Freezing one spin at a time: a lower bound for a nine-site piece of the triangular lattice in the Hubbard model

The sites, with one orbital each, lie on a triangular grid:

 1   2
   3   4   5
     6   7   8
   9

The 14 nearest-neighbour bonds are 1–2–3–4–5, 6–7–8, 1–3, 2–4, 3–6, 4–6, 4–7, 5–7, 5–8 and 6–9. The Hamiltonian is H = −t Σ hᵢⱼ + U Σ nᵢ↑nᵢ↓, where hᵢⱼ = Σσ (c†ᵢσ cⱼσ + h.c.) hops along a bond. Here t = −1 and U = 2, so energies are in units of |t|.

We bound E₀, the lowest energy of this finite lattice model with eight electrons, from below using only 9×9 matrices.

Bounds are rounded outwards (lower ones down, upper ones up, after a tiny safety margin that can shift even round values), unless marked “about”. Gaps and percentages come from the printed numbers.

The one-electron levels are −2 (twice), −1 (twice), −0.562, 0, 1, 2 and 3.562, so eight free electrons close a shell below a gap of 0.438. Minimizing the one-body part and the interaction separately gives about −12.00. From above, the best determinant found, with Sᶻ = 1, gives −8.407 and a Lanczos vector of spin 1 over 15,876 determinants gives E₀ ≤ −8.825, a correlation energy of 0.418.

Every multiplet has a state with four electrons of each spin. Write H = H↑ + H↓, where H↑ has the up spins' one-body terms and half of the interaction. The down electrons don't move in H↑ (a Falicov–Kimball model), so its minimum is found by freezing them on four sites, raising those by 1, and filling the lowest four levels. H↓ has the same minimum. There are 126 patterns, in 69 symmetry classes, and all were bounded in interval arithmetic in <0.01 s. These are the lowest eight and the highest two. A bond is cut if just one of its ends holds a frozen electron.

frozen on | equivalent patterns | bonds cut | moving electrons there | energy ≥
{1, 2, 6, 9} | 2 | 6 | 0.79 | −4.9192
{1, 4, 6, 9} | 2 | 8 | 0.86 | −4.8960
{1, 2, 8, 9} | 2 | 6 | 0.76 | −4.8838
{1, 6, 8, 9} | 1 | 7 | 0.89 | −4.8689
{1, 5, 6, 9} | 2 | 8 | 0.93 | −4.8402
{1, 5, 7, 9} | 2 | 8 | 0.81 | −4.8359
{1, 2, 4, 9} | 2 | 7 | 0.95 | −4.8175
{1, 2, 3, 9} | 2 | 4 | 0.86 | −4.7990
{2, 3, 6, 7} | 2 | 9 | 1.38 | −4.2513
{2, 3, 5, 7} | 1 | 10 | not unique | −4.0701

With {1, 2, 6, 9} frozen, the filled levels are −1.891, −1.522, −0.865 and −0.640, and the next is 0.188. Before rounding, the filled levels add up to the table's first energy, so E₀ ≥ 2×(−4.9192) = −9.8384. That closes 68% of the distance from −12.00 to the upper bound and leaves 242% of the correlation energy.

Nothing yet makes the frozen and the moving electrons share one density, as the two spins do at Sᶻ = 0 in any multiplet. Adding Σ wᵢ(nᵢ↑ − nᵢ↓) to H↑ and subtracting it from H↓ leaves H unchanged, and keeps the halves mirror images. A moving electron now pays wᵢ and a frozen one −wᵢ. The table gives mean densities per spin and site for the pattern above, each rounded on its own, and tuned values of w, with w₁ = 0.

equivalent sites | frozen | moving | trial state | w
1, 8 | 1/2 | 0.37 | 0.45 | 0
2, 5 | 1/2 | 0.44 | 0.44 | 0.02
3, 7 | 0 | 0.68 | 0.47 | 0.12
4 | 0 | 0.61 | 0.44 | 0.06
6 | 1 | 0.32 | 0.45 | 0.05
9 | 1 | 0.06 | 0.39 | −0.16

lowest patterns now | bonds cut | filled levels' sum ≥ | Σw over the pattern | energy ≥
{1, 5, 7, 9} | 8 | −4.6609 | −0.02 | −4.6409
{1, 4, 5, 7} | 8 | −4.4385 | 0.2 | −4.6385
{1, 5, 6, 7} | 9 | −4.4480 | 0.19 | −4.6380
{2, 3, 4, 6} | 6 | −4.3875 | 0.25 | −4.6375
{1, 4, 6, 9} | 8 | −4.6874 | −0.05 | −4.6374
{1, 3, 6, 8} | 8 | −4.4654 | 0.17 | −4.6354

So E₀ ≥ 2×(−4.6409) = −9.2818, and the gap shrinks by 55%, to 109% of the correlation energy. For other U and electron numbers N the same steps give:

U | N | a lowest pattern at w = 0 | bonds cut | E₀ ≥ | with tuned w | E₀ ≤ (determinant)
−4 | 8 | {2, 3, 5, 7} | 10 | −22.789 | −22.525 | −21.000
0.5 | 8 | {1, 4, 6, 9} | 8 | −11.343 | −11.111 | −11.036
4 | 8 | {1, 2, 8, 9} | 6 | −8.651 | −7.939 | −6.138
8 | 8 | {1, 2, 8, 9} | 6 | −7.588 | −6.737 | −4.451
16 | 8 | {1, 2, 8, 9} | 6 | −6.822 | −5.943 | −3.812
2 | 2 | {1} | 2 | −4.001 | −4.001 | −3.999
2 | 4 | {1, 9} | 3 | −7.726 | −7.228 | −6.921
2 | 6 | {1, 8, 9} | 5 | −9.555 | −8.842 | −8.293
2 | 10 | {1, 4, 6, 8, 9} | 10 | −8.779 | −8.195 | −7.453
2 | 12 | {2, 3, 5, 6, 7, 9} | 9 | −5.785 | −5.507 | −5.070
2 | 14 | {1, 2, 3, 4, 5, 7, 8} | 3 | −0.859 | −0.303 | −0.099